Sums of squares for the cluster chain in a symmetry-breaking field

Each site n ∈ ℤ has a spin ½, with Pauli matrices Xₙ, Yₙ, Zₙ, and

H = Σₙ [−XₙZₙ₊₁Xₙ₊₂ − 0.5 (Xₙ + Zₙ)].

Bound the ground-state energy per site, e, by writing H as a constant plus squares.

Bounds are rounded outwards (lower ones down, upper ones up), but values after ≈ are rounded to the nearest. Gaps come from the printed numbers.

Term by term, e ≥ −2. Anticommuting terms do better: (−X₁Z₂X₃ − 0.5X₂)² = 1.25, which leaves −0.5Z₁, so e ≥ −0.5 − √1.25 ≥ −1.619.

A square A†A has a nonnegative mean, and a Pauli string's lies in [−1, 1]. Write ≃ for equality once summed over translates.
A = 3 − Z₁ − X₂ − 2X₁Z₂X₃ has A†A = 15 − 6Z₁ − 6X₂ + 2Z₁X₂ − 12X₁Z₂X₃ ≃ 15 − 6X₁ − 6Z₁ + 2Z₁X₂ − 12X₁Z₂X₃.
The summand of H is then ≃ (1/12) A†A − 5/4 − (1/6) Z₁X₂, so e ≥ −5/4 − 1/6 = −17/12 ≈ −1.4167.

A better choice:
B = 2 − 6Z₃ + 3X₄ + 4iX₁Z₂Y₃ has B†B = 65 − 24Z₃ + 12X₄ − 36Z₃X₄ − 48X₁Z₂X₃ ≃ 65 + 12X₁ − 24Z₁ − 36Z₁X₂ − 48X₁Z₂X₃.
C = 11 − 6X₃ − 12Z₃ + 7iX₁Z₂Y₃ has C†C = 350 − 132X₃ − 264Z₃ − 168X₁Z₂X₃ + 84X₁Z₂Z₃ ≃ 350 − 132X₁ − 264Z₁ − 168X₁Z₂X₃ + 84X₁Z₂Z₃.
D = 11 − 3Z₂ − 5X₃ − iX₁Z₂Y₃ − 8X₂Z₃X₄ has D†D = 220 − 66Z₂ − 110X₃ + 30Z₂X₃ − 10X₁Z₂Z₃ − 176X₂Z₃X₄ ≃ 220 − 110X₁ − 66Z₁ + 30Z₁X₂ − 176X₁Z₂X₃ − 10X₁Z₂Z₃.
The summand of H is then ≃ 0.0033 B†B + 0.00052 C†C + 0.00428 D†D − 1.3381 − 0.00016 X₁ − 0.00104 Z₁ − 0.0096 Z₁X₂ − 0.00096 X₁Z₂X₃ − 0.00088 X₁Z₂Z₃, so e ≥ −1.35074, after subtracting the sizes of the leftover strings.

A better choice:
E = 6X₁X₂ + 2X₂Z₃ + 8iY₂X₃ − 4Y₂Y₃ − 3Z₂X₃ − iZ₂Y₃ has E†E = 130 − 56X₂ − 70Z₃ + 40X₂Z₃ − 12Y₂Y₃ − 16Z₂X₃ + 24X₁Z₃ − 12X₁Y₂Y₃ − 96X₁Z₂X₃ ≃ 130 − 56X₁ − 70Z₁ + 40X₁Z₂ − 12Y₁Y₂ − 16Z₁X₂ + 24X₁Z₃ − 12X₁Y₂Y₃ − 96X₁Z₂X₃.
F = 1 + 10X₁X₂ + 3iY₁X₂ + X₂X₃ − 2X₂Z₃ + 12iY₂X₃ − 6Z₂X₃ + iZ₂Y₃ has F†F = 296 − 60Z₁ − 144X₂ − 24Z₂ + 12Z₃ + 20X₁X₂ + 2X₂X₃ − 28X₂Z₃ + 24Y₂Y₃ − 12Z₂X₃ + 20X₁X₃ − 40X₁Z₃ + 20X₁Y₂Y₃ − 240X₁Z₂X₃ + 36Y₁Y₂X₃ ≃ 296 − 144X₁ − 72Z₁ + 22X₁X₂ − 28X₁Z₂ + 24Y₁Y₂ − 12Z₁X₂ + 20X₁X₃ − 40X₁Z₃ + 20X₁Y₂Y₃ − 240X₁Z₂X₃ + 36Y₁Y₂X₃.
G = 5 − 2Z₂ − 2X₁Z₂ − X₂X₃ + 2Z₂X₃ + iZ₂Y₃ − 4X₂Z₃X₄ has G†G = 55 + 8X₁ − 20Z₂ − 8X₃ − 4Z₃ − 20X₁Z₂ − 10X₂X₃ + 20Z₂X₃ − 8X₁X₃ − 40X₂Z₃X₄ − 16Y₂Y₃X₄ ≃ 55 − 24Z₁ − 10X₁X₂ − 20X₁Z₂ + 20Z₁X₂ − 8X₁X₃ − 40X₁Z₂X₃ − 16Y₁Y₂X₃.
J = X₁Y₂ + iX₁Z₂ − iX₂X₃ has J†J = 3 − 2X₂ − 2X₁Z₂X₃ ≃ 3 − 2X₁ − 2X₁Z₂X₃.
The summand of H is then ≃ 0.0036 E†E + 0.00199 F†F + 0.0044 G†G + 0.001 J†J − 1.30204 − 0.00984 X₁ + 0.00088 Z₁ + 0.00022 X₁X₂ − 0.00028 X₁Z₂ − 0.00456 Y₁Y₂ − 0.00652 Z₁X₂ − 0.0046 X₁X₃ − 0.0068 X₁Z₃ + 0.0034 X₁Y₂Y₃ + 0.0012 X₁Z₂X₃ − 0.00124 Y₁Y₂X₃, so e ≥ −1.34158, after subtracting the sizes of the leftover strings.

Matrix-product states of bond dimension χ give e ≤ −1.28137 (χ = 2), −1.28155 (χ = 4) and −1.28156 (χ = 8 to 32). From its unrounded means, the best has ⟨E†E⟩ = 4.36, ⟨F†F⟩ = 3.25, ⟨G†G⟩ = 2.36 and ⟨J†J⟩ = 0.27. With their weights these contribute 0.0157 + 0.0065 + 0.0104 + 0.0003 = 0.0329 to its excess of about 0.0600 over −1.34158, and the leftover strings the rest. The best product state found has −1.08745, which puts the correlation energy at about 0.19411. Gaps to −1.28156 below are fractions of that.

A semidefinite program finds the best squares built from all strings, of limited length, in a window of sites, with leftover terms of H bounded by their size:

most factors | most sites spanned | window | strings | e ≥ | gap | time
1 | 1 | 4 | 13 | −1.708 | 220% | 0.02 s
1 | 1 | 12 | 37 | −1.708 | 220% | 0.03 s
2 | 2 | 4 | 40 | −1.296 | 7.4% | 0.03 s
2 | 2 | 10 | 112 | −1.28251 | 0.49% | 0.5 s
2 | 3 | 6 | 100 | −1.2831 | 0.79% | 0.2 s
3 | 3 | 4 | 112 | −1.296 | 7.4% | 0.2 s
3 | 3 | 6 | 208 | −1.2831 | 0.79% | 2 s
2 | 3 | 10 | 184 | −1.28179 | 0.12% | 2 s

So −1.28179 ≤ e ≤ −1.28156. The lower bound comes from the row (2, 3, 10), by a separate certificate that is not printed. The row (2, 2, 10) falls from −1.28251 to −1.2864 when the squares may not use XₙYₙ₊₁ anywhere, −1.2864 without YₙXₙ₊₁, −1.2845 without YₙYₙ₊₁, −1.2843 without Xₙ, −1.2840 without XₙXₙ₊₁, −1.2834 without Yₙ, −1.2828 without ZₙXₙ₊₁ and −1.2828 without XₙZₙ₊₁. Other strings, which it uses no more than these, were not tested.

uncertified mean | best row's optimum | trial state
XₙZₙ₊₁Xₙ₊₂ | 0.745 | 0.745
Xₙ | 0.620 | 0.622
Zₙ | 0.453 | 0.452
XₙXₙ₊₁ | 0.315 | 0.316
XₙZₙ₊₁ | 0.536 | 0.537
YₙYₙ₊₁ | 0.204 | 0.206
ZₙXₙ₊₁ | 0.536 | 0.537
XₙXₙ₊₂ | 0.444 | 0.443
XₙZₙ₊₂ | 0.243 | 0.245